The critical coupling of a well with an algebraic tail in five dimensions

(a) A particle in five dimensions has H = p² − λv, with ħ = 1, v = y³(1 + 2y) and y = 1/(1 + r²). Enclose the coupling λ₁ above which it has a negative level.
(b) Enclose the coupling λ₁ above which it has a negative level with angular momentum ℓ = 1. The rest is as in (a).

Bounds are rounded outwards (lower ones down, upper ones up). Gaps and percentages come from the rounded numbers as printed.

(a) The lowest state f is radial. Here ∇²f = f″ + 4f′/r, with weight r⁴. Below, f, g, h and both sides of the rule for −∇² carry an unwritten factor y^(3/2), which gives the zero-energy decay. Let G invert f ↦ −∇²f; here −∇² takes yⁿ to (4n + 6)[(n + 5/2)yⁿ⁺² − nyⁿ⁺¹]. Then 1/λ₁ is the top eigenvalue of the positive Birman–Schwinger operator K = Gv. The trace of K is ∫rv dr/3 = 7/36, so λ₁ ≥ 36/7 > 5.1.

For f > 0 and g = Kf, −∇²g = vf, so Barta's inequality and the Rayleigh quotient of g give inf f/g ≤ λ₁ ≤ ∫vfg/∫vg². Integrals use ∫yⁿ⁺¹/∫yⁿ = (2n + 1)/(2(n + 3)) with that factor squared and the weight, in units of ∫y².

With f = 1, vf = y³ + 2y⁴ and g = (1/945)h, where h = 34 + 51y + 30y².
  (34 + 51y + 30y²)(f/g − 41/5) = 3331/5 − 2091y/5 − 246y² = (1 − y)(3321/5 + 246y) + 2 ≥ 0
  ∫vfh = 17 + 833/24 + 99/4 + 495/64 = 16165/192
  ∫vh² = 578 + 10115/6 + 34731/16 + 203643/128 + 83655/128 + 32175/256 = 5226025/768
So λ₁ ≥ 41/5 = 8.2 and λ₁ ≤ 945·(16165/192)/(5226025/768) < 11.7.

So 8.2 ≤ λ₁ ≤ 11.7, a gap of 31% of λ₁ itself. Numerically (uncertified) λ₁ ≈ 11.45. On the same scale the lower bounds 5.1 and 8.2 miss it by 55% and 28%, and the upper by 2.2%.

(b) Writing ψ = rYf(r), with Y a spherical harmonic, makes f a radial function in 7 dimensions, with ∇²f = f″ + 6f′/r and weight r⁶. Below, f, g, h and both sides of the rule for −∇² carry an unwritten factor y^(5/2), which gives the zero-energy decay. Let G invert f ↦ −∇²f; here −∇² takes yⁿ to (4n + 10)[(n + 7/2)yⁿ⁺² − nyⁿ⁺¹]. The trace of K is ∫rv dr/5 = 7/60, so λ₁ ≥ 60/7 > 8.5.

Integrals use ∫yⁿ⁺¹/∫yⁿ = (2n + 3)/(2(n + 5)) with that factor squared and the weight, in units of ∫y².

With f = 1, vf = y³ + 2y⁴ and g = (1/3465)h, where h = 38 + 95y + 70y².
  (38 + 95y + 70y²)(f/g − 17) = 2819 − 1615y − 1190y² = (1 − y)(2805 + 1190y) + 14 ≥ 0
  ∫vfh = 19 + 1539/32 + 715/16 + 1001/64 = 8155/64
  ∫vh² = 722 + 22743/8 + 316635/64 + 600457/128 + 307125/128 + 270725/512 = 8259349/512
So λ₁ ≥ 17 and λ₁ ≤ 3465·(8155/64)/(8259349/512) < 27.4.

So 17.0 ≤ λ₁ ≤ 27.4, a gap of 40% of λ₁ itself. Numerically (uncertified) λ₁ ≈ 26.11. On the same scale the lower bounds 8.5 and 17.0 miss it by 67% and 35%, and the upper by 4.9%.